A ground-state bootstrap for a spin-½ chain with XX, ZZ and Z terms

Each site n ∈ ℤ has a spin ½, with Pauli matrices Xₙ, Yₙ, Zₙ, and

H = Σₙ [−XₙXₙ₊₁ + ZₙZₙ₊₁ − Zₙ].

Without a trial state, bound ⟨XₙXₙ₊₁⟩ and the energy per site, e, in every translation-invariant ground state.

Bounds are rounded outwards (lower ones down, upper ones up). Widths and percentages come from the printed bounds.

A ground state is stationary and no local operator A can lower its energy, so ⟨[H, A]⟩ = 0 and ⟨A†[H, A]⟩ ≥ 0. Here

[H, Xₙ] = 2i(−Yₙ + Zₙ₋₁Yₙ + YₙZₙ₊₁),
[H, Yₙ] = 2i(Xₙ − Xₙ₋₁Zₙ − Zₙ₋₁Xₙ − XₙZₙ₊₁ − ZₙXₙ₊₁),
[H, Zₙ] = 2i(Xₙ₋₁Yₙ + YₙXₙ₊₁).

A semidefinite program over locally translation-invariant density matrices on three spins gives only ⟨XₙXₙ₊₁⟩ ≥ −1. Each line adds one equation, or the real part of one inequality, rescaled and with its strings translated to the origin. It was picked for its gain and brevity, from up to 12 violated ones tried at that step. Its value at the previous optimum and the program's new bound follow. Any last steps that gained almost nothing are left out.
- A = 2Z₁ − iY₁X₂: ⟨Z₁ + 5X₁X₂ − Z₁Z₂ − 2X₁X₃⟩ ≥ 2 (was −7.00), and now ⟨XₙXₙ₊₁⟩ ≥ −0.055.
- A = Y₁Y₂ − 2Z₁Z₂: ⟨Z₁ + 5X₁X₂ − Z₁Z₂ + 4X₁X₃⟩ ≥ 0 (was −3.07), and now ⟨XₙXₙ₊₁⟩ ≥ 0.076.
- A = 3Z₁ + iX₁Y₂: ⟨Z₁ + 10X₁X₂ + 2Z₁Z₂⟩ ≥ 0 (was −1.05), and now ⟨XₙXₙ₊₁⟩ ≥ 0.104.
- A = 3Z₁ − iY₁X₂: ⟨Z₁ + 10X₁X₂ − Z₁Z₂ − 3X₁X₃⟩ ≥ 3 (was 2.86), and now ⟨XₙXₙ₊₁⟩ ≥ 0.113.

Starting afresh from ⟨XₙXₙ₊₁⟩ ≤ 1:
- A = 2X₁ + iY₁ − iY₁Z₂: ⟨10Z₁ + 2X₁X₂ − 7Z₁Z₂ − 2Z₁Z₃ − X₁X₂Z₃ + Z₁Z₂Z₃⟩ ≥ 4 (was 2.00), and now ⟨XₙXₙ₊₁⟩ ≤ 0.969.
- A = Y₁X₂: ⟨Z₁ − X₁X₂ + Y₁Y₂ + X₁Z₂X₃ − Y₁Y₂Z₃ + Z₁X₂X₃⟩ = 0 (was −0.45), and now ⟨XₙXₙ₊₁⟩ ≤ 0.961.
- A = X₁ + 2X₂ − iZ₁Y₂: ⟨5Z₁ + 2Y₁Y₂ − 6Z₁Z₂ − 2Z₁Z₃⟩ ≥ 2 (was 1.49), and now ⟨XₙXₙ₊₁⟩ ≤ 0.947.

Starting afresh from e ≤ 2.155:
- A = 2X₁X₂ + 2iY₁X₂ − Y₁Y₂: ⟨19Z₁ + 5X₁X₂ − 15Z₁Z₂ − 4Z₁Z₃ − 2X₁X₂Z₃ + 6Z₁Z₂Z₃⟩ ≥ 6 (was −42.76), and now e ≤ 0.330.
- A = 2Y₁ − iX₂ + 2Y₁Z₂: ⟨3Z₁ + 18X₁X₂ − 2Y₁Y₂ − 10Z₁Z₂ + 8X₁X₂Z₃ + 2X₁Z₂X₃ + 2Y₁Y₂Z₃ + 2Z₁X₂X₃ − 8Z₁Z₂Z₃⟩ ≥ 0 (was −27.03), and now e ≤ −0.109.
- A = Y₁ + iX₂ − Y₂: ⟨6Z₁ + 3X₁X₂ + Y₁Y₂ − 4Z₁Z₂ − X₁Z₂X₃ − Y₁Y₂Z₃ − Z₁X₂X₃⟩ ≥ 2 (was −1.02), and now e ≤ −0.252.

The state may be averaged over complex conjugation and over the Pauli strings that commute with H, which settles many equations. With the remaining ones that fit the window (for single strings A within it), and the inequalities of all A on k adjacent spins, the bounds are as follows. Widths are those of e, relative to the estimate |e| ≈ 1.33766 from the trial state below.

spins | k | equations | ⟨XₙXₙ₊₁⟩ | e | width / |e| | time
3 | 2 | 2 | 0.166 to 0.916 | −1.482 to −0.815 | 50% | 0.08 s
4 | 3 | 10 | 0.352 to 0.802 | −1.425 to −1.104 | 24% | 0.3 s
5 | 3 | 44 | 0.427 to 0.786 | −1.393 to −1.151 | 18% | 0.7 s
6 | 3 | 184 | 0.450 to 0.778 | −1.370 to −1.179 | 14% | 9 s

A matrix-product state of bond dimension 32 has ⟨XₙXₙ₊₁⟩ = 0.7279 and proves e ≤ −1.33766. On six spins:

conditions | ⟨XₙXₙ₊₁⟩
equations only | −0.669 to 0.848
equations, k = 1 | −0.001 to 0.848
equations, k = 2 | 0.276 to 0.845
equations, k = 3 | 0.450 to 0.778
e ≤ −1.33766 only | 0.560 to 0.855
equations, k = 3, e ≤ −1.33766 | 0.636 to 0.769

On six spins positivity alone gives e ≥ −1.370, and commutators add nothing to these digits. Without a trial state, the best bounds are 0.450 ≤ ⟨XₙXₙ₊₁⟩ ≤ 0.778 and −1.370 ≤ e ≤ −1.179. They come from the first table's row for six spins. The programs' certificates are not printed.